Solvable potentials from below for a Morse-like well

(a) A particle on the line has H = −d²/dx² + V with V = (1/2)e^(−3x) − 16e^(−x) (ħ²/2m = 1). E₀ < E₁ < … are its levels. Bound the first levels from below, each by its own solvable potential, and enclose the spacing E₁ − E₀.
(b) As in (a), with V = 2e^(−3x) − 16e^(−x).

Bounds are rounded outwards (lower ones down, upper ones up). Percentages and bounds on E₁ − E₀ come from the rounded numbers as printed.

(a) Put y = e^(−x) > 0, so that y′ = −y and V = y³/2 − 16y.

By the min–max principle, V ≥ V₀ + C everywhere puts each level at least C above the matching level of V₀. The best V₀ can differ for each n.

Level n = 0. The Morse potential V₀ = 49y²/16 − 161y/8 has levels eₙ = −(21/4 − n)² for n < 21/4, and a continuum from 0. Since
  V − V₀ + 9/5 = y³/2 − 49y²/16 + 33y/8 + 9/5 = (y − 13/4)²(y/2 + 67/464) + (5/116)(y − 101/40)² ≥ 0
min–max gives E₀ ≥ −441/16 − 9/5 = −2349/80.

Level n = 1. The Morse potential V₀ = 81y²/25 − 531y/25 has levels eₙ = −(27/5 − n)² for n < 27/5, and a continuum from 0. Since
  V − V₀ + 1/8 = y³/2 − 81y²/25 + 131y/25 + 1/8 = (y − 13/4)²(y/2 + 1/100) + 19y/800 + 31/1600 ≥ 0
min–max gives E₁ ≥ −484/25 − 1/8 = −3897/200.

Level n = 2. With the same comparison to V₀ = 81y²/25 − 531y/25, min–max gives E₂ ≥ −289/25 − 1/8 = −2337/200.

Upper bounds. The eigenvalues of H on any two-dimensional subspace, its Ritz values, lie above E₀ and E₁ in turn. Take φ = y^(9/2) e^(−2y) and the orthogonal χ = (y − 9/4)φ. Matrix elements are taken as (g, Hh) = ∫(g′h′ + Vgh). Averaging over the normalized φ², ⟨yⁿ⁺¹⟩/⟨yⁿ⟩ = (n + 9)/4, so ⟨y⟩ = 9/4, ⟨y²⟩ = 45/8, ⟨y³⟩ = 495/32, ⟨y⁴⟩ = 1485/32 and ⟨y⁵⟩ = 19305/128. Then
  (φ, Hφ) = ⟨y³/2 + 4y² − 34y + 81/4⟩ = 495/64 + 45/2 − 153/2 + 81/4 = −1665/64
  (φ, Hχ) = ⟨y⁴/2 + 23y³/8 − 45y² + 405y/4 − 729/16⟩ = 1485/64 + 11385/256 − 2025/8 + 3645/16 − 729/16 = −819/256
  (χ, Hχ) = ⟨y⁵/2 + 7y⁴/4 − 1711y³/32 + 425y²/2 − 567y/2 + 6561/64⟩ = 19305/256 + 10395/128 − 846945/1024 + 19125/16 − 5103/8 + 6561/64 = −10773/1024
  ‖χ‖² = ⟨y² − 9y/2 + 81/16⟩ = 45/8 − 81/8 + 81/16 = 9/16
The Ritz values solve (E + 1665/64)(E + 1197/64) = 74529/4096, so E₀ ≤ −1431/64 − √((117/32)² + 74529/4096) < −27.9 and E₁ ≤ −1431/64 + √((117/32)² + 74529/4096) < −16.7.

So −29.4 ≤ E₀ ≤ −27.9 and −19.5 ≤ E₁ ≤ −16.7, which gives 8.4 ≤ E₁ − E₀ ≤ 12.7. Numerically (not certified) the levels are −28.01, −16.86 and −8.76, so the lower bounds −29.4, −19.5 and −11.7 miss by 12%, 24% and 26% of the first spacing.

(b) Put y = e^(−x) > 0, so that y′ = −y and V = 2y³ − 16y.

Level n = 0. The Morse potential V₀ = 25y²/4 − 125y/6 has levels eₙ = −(11/3 − n)² for n < 11/3, and a continuum from 0. Since
  V − V₀ + 1/8 = 2y³ − 25y²/4 + 29y/6 + 1/8 = 2y(y − 19/12)² + (1/12)(y − 13/12)² + 47/1728 ≥ 0
min–max gives E₀ ≥ −121/9 − 1/8 = −977/72.

Level n = 1. The Morse potential V₀ = 64y²/9 − 200y/9 has levels eₙ = −(11/3 − n)² for n < 11/3, and a continuum from 0. Since
  V − V₀ + 1/5 = 2y³ − 64y²/9 + 56y/9 + 1/5 = 2y(y − 9/5)² + (4/45)(y − 3/2)² + 2y/225 ≥ 0
min–max gives E₁ ≥ −64/9 − 1/5 = −329/45.

Level n = 2. With the same comparison to V₀ = 64y²/9 − 200y/9, min–max gives E₂ ≥ −25/9 − 1/5 = −134/45.

Upper bounds. Take φ = y³ e^(−3y) and the orthogonal χ = (y − 1)φ. Averaging over the normalized φ², ⟨yⁿ⁺¹⟩/⟨yⁿ⟩ = (n + 6)/6, so ⟨y⟩ = 1, ⟨y²⟩ = 7/6, ⟨y³⟩ = 14/9, ⟨y⁴⟩ = 7/3 and ⟨y⁵⟩ = 35/9. Then
  (φ, Hφ) = ⟨2y³ + 9y² − 34y + 9⟩ = 28/9 + 21/2 − 34 + 9 = −205/18
  (φ, Hχ) = ⟨2y⁴ + 7y³ − 46y² + 46y − 9⟩ = 14/3 + 98/9 − 161/3 + 46 − 9 = −10/9
  (χ, Hχ) = ⟨2y⁵ + 5y⁴ − 56y³ + 99y² − 58y + 9⟩ = 70/9 + 35/3 − 784/9 + 231/2 − 58 + 9 = −7/6
  ‖χ‖² = ⟨y² − 2y + 1⟩ = 7/6 − 2 + 1 = 1/6
The Ritz values solve (E + 205/18)(E + 7) = 200/27, so E₀ ≤ −331/36 − √((79/36)² + 200/27) < −12.69 and E₁ ≤ −331/36 + √((79/36)² + 200/27) < −5.69.

So −13.57 ≤ E₀ ≤ −12.69 and −7.32 ≤ E₁ ≤ −5.69, which gives 5.37 ≤ E₁ − E₀ ≤ 7.88. Numerically (not certified) the levels are −12.711, −5.735 and −1.654, so the lower bounds −13.57, −7.32 and −2.98 miss by 12%, 23% and 19% of the first spacing.